Bounds on the spin states of a tetrahedron of two-orbital ions with three electrons

The cluster has eight orbitals and three electrons, with model parameters in eV:
- ions A, C and D: orbitals a and b at ε = 0, with b raised by 0.5; U = 5, J = 0.8
- ion B: orbitals a and b at ε = 0, with b raised by 0.5; U = 5, J = 0.8
Each atom has Σ εᵢnᵢ + U Σ nᵢ↑nᵢ↓, plus Kanamori's (U − 5J/2)nᵢnⱼ − 2J Sᵢ·Sⱼ + J(c†ᵢ↑c†ᵢ↓cⱼ↓cⱼ↑ + h.c.) for each pair of its orbitals. The hopping −t Σσ (c†ᵢσ cⱼσ + h.c.) has t = 0.4 for A(a)–B(a), B(a)–C(a), C(a)–D(a), A(a)–D(a), A(a)–C(a) and B(a)–D(a); t = 0.1 for A(b)–B(b), B(b)–C(b), C(b)–D(b), A(b)–D(b), A(b)–C(b) and B(b)–D(b).

E(S) is this finite model's lowest energy with total spin S. Which spin is lowest, and how much of the Hilbert space does a proof need?

Bounds are rounded outwards (lower ones down, upper ones up, after a tiny safety margin that can shift even round values). Unless stated otherwise, differences and percentages come from the printed numbers.

Write n(s) for an atom with n electrons and spin s. The atomic multiplets used below are
- A, C and D: 0(0) at 0; 1(1/2) at 0 and 0.5; 2(1) at 3.1; 2(0) at 4.557, 4.7 and 6.443; 3(1/2) at 12
- B: 0(0) at 0; 1(1/2) at 0 and 0.5

Sort the states of spin S into classes by the multiplet on each atom, merging classes that differ by a symmetry of the bond pattern. If a state's parts have lengths xₖ, then ⟨H⟩ ≥ Σ fₖxₖ² − 2Σ τₖₗxₖxₗ, where fₖ is class k's atomic energy and τₖₗ, for l < k, is the norm of the hopping between two classes. So this comparison matrix's lowest eigenvalue bounds E(S) from below. H also conserves the parity of the electron count in each of {A(a), B(a), C(a), D(a)} and {A(b), B(b), C(b), D(b)}, so each parity sector can have its own matrix, and E(S) is at least the least of their bounds. Numerically a lowest state lies in (odd, even) for S = 1/2 and 3/2. There the matrix has seven classes for S = 1/2 and three classes for S = 3/2. Hopping within a class lowers f by the amount shown.

class | A B C D | f | τ to earlier rows, S = 1/2 | τ to earlier rows, S = 3/2 | x² at the bound, S = 1/2 | true weight
1 | 1(1/2) 1(1/2) 1(1/2) 0(0) | 0 | 0.800 within | 0.400 within | 0.928 | 0.948
2 | 1(1/2) 1(1/2) 1(1/2) 0(0) | 1 | 0.600 within | 0.500 within | 0.003 | 0.00002
3 | 2(1) 1(1/2) 0(0) 0(0) | 3.6 | 0.866 to 2, 0.400 within | 0.911 to 2, 0.522 within | 0.0003 | <10⁻⁵
4 | 2(0) 1(1/2) 0(0) 0(0) | 4.557 | 1.16 to 1, 0.137 to 2, 0.0594 to 3, 0.959 within | no such state | 0.058 | 0.044
5 | 2(0) 1(1/2) 0(0) 0(0) | 5.2 | 0.804 to 2, 0.346 to 3, 0.0343 to 4, 0.337 within | no such state | 0.0001 | <10⁻⁵
6 | 2(0) 1(1/2) 0(0) 0(0) | 6.443 | 0.643 to 1, 0.247 to 2, 0.107 to 3, 0.170 to 4, 0.0618 to 5, 0.838 within | no such state | 0.010 | 0.008
7 | 3(1/2) 0(0) 0(0) 0(0) | 12 | 0.212 to 3, 0.336 to 4, 0.122 to 5, 0.606 to 6 | no such state | 0.0001 | <10⁻⁵

With their entries unrounded, the matrices' lowest eigenvalues are at least −1.158 and −0.401. Next, keep all states below a cut in f. Alone they give an upper bound. Keeping their coupling to the rest, whose own block is replaced by floors from its comparison matrix, gives a lower bound. For S = 1/2 the cuts keep 32, 64, 136 and 160 of 168 states. The last row is a verified diagonalization, and the others took 0.2 s in all.

method | E(1/2) | E(3/2)
classes by charge alone | ≥ −1.447 | ≥ −0.683
classes by multiplet | ≥ −1.158 | ≥ −0.401
classes by multiplet and parity | ≥ −1.158 | ≥ −0.401
cut at 1 eV | [−1.158, −0.799] | [−0.401, −0.399]
cut at 3 eV | [−1.158, −0.799] | [−0.401, −0.399]
cut at 6 eV | [−1.114, −1.049] | [−0.401, −0.399]
cut at 10 eV | [−1.107, −1.106] | [−0.401, −0.399]
all states | [−1.1061, −1.1060] | [−0.4001, −0.3999]

For S = 1/2 the multiplet bound in the sector shown misses the last row's upper end by 0.052 eV, or 4.7% of |E(1/2)|, which measures the gain from hopping. Making the true state's couplings between classes all negative accounts for 4% of the unrounded slack; that part is interference around loops of classes. The ground state is a doublet, and the quartet is 705.9 to 706.2 meV higher. Given its upper bound, the rows down to classes by charge alone already exclude the other spin shown.

With every hopping scaled, the bound by multiplet and parity and a numerical eigenvector give these brackets.

factor | E(1/2) | E(3/2) | width/|E(1/2)|
0.25 | [−0.2227, −0.2216] | [−0.10001, −0.09999] | 0.50%
0.5 | [−0.4911, −0.4833] | [−0.20001, −0.19999] | 1.6%
1.5 | [−2.159, −2.019] | [−0.825, −0.619] | 6.9%
2 | [−3.377, −3.166] | [−1.449, −1.077] | 6.7%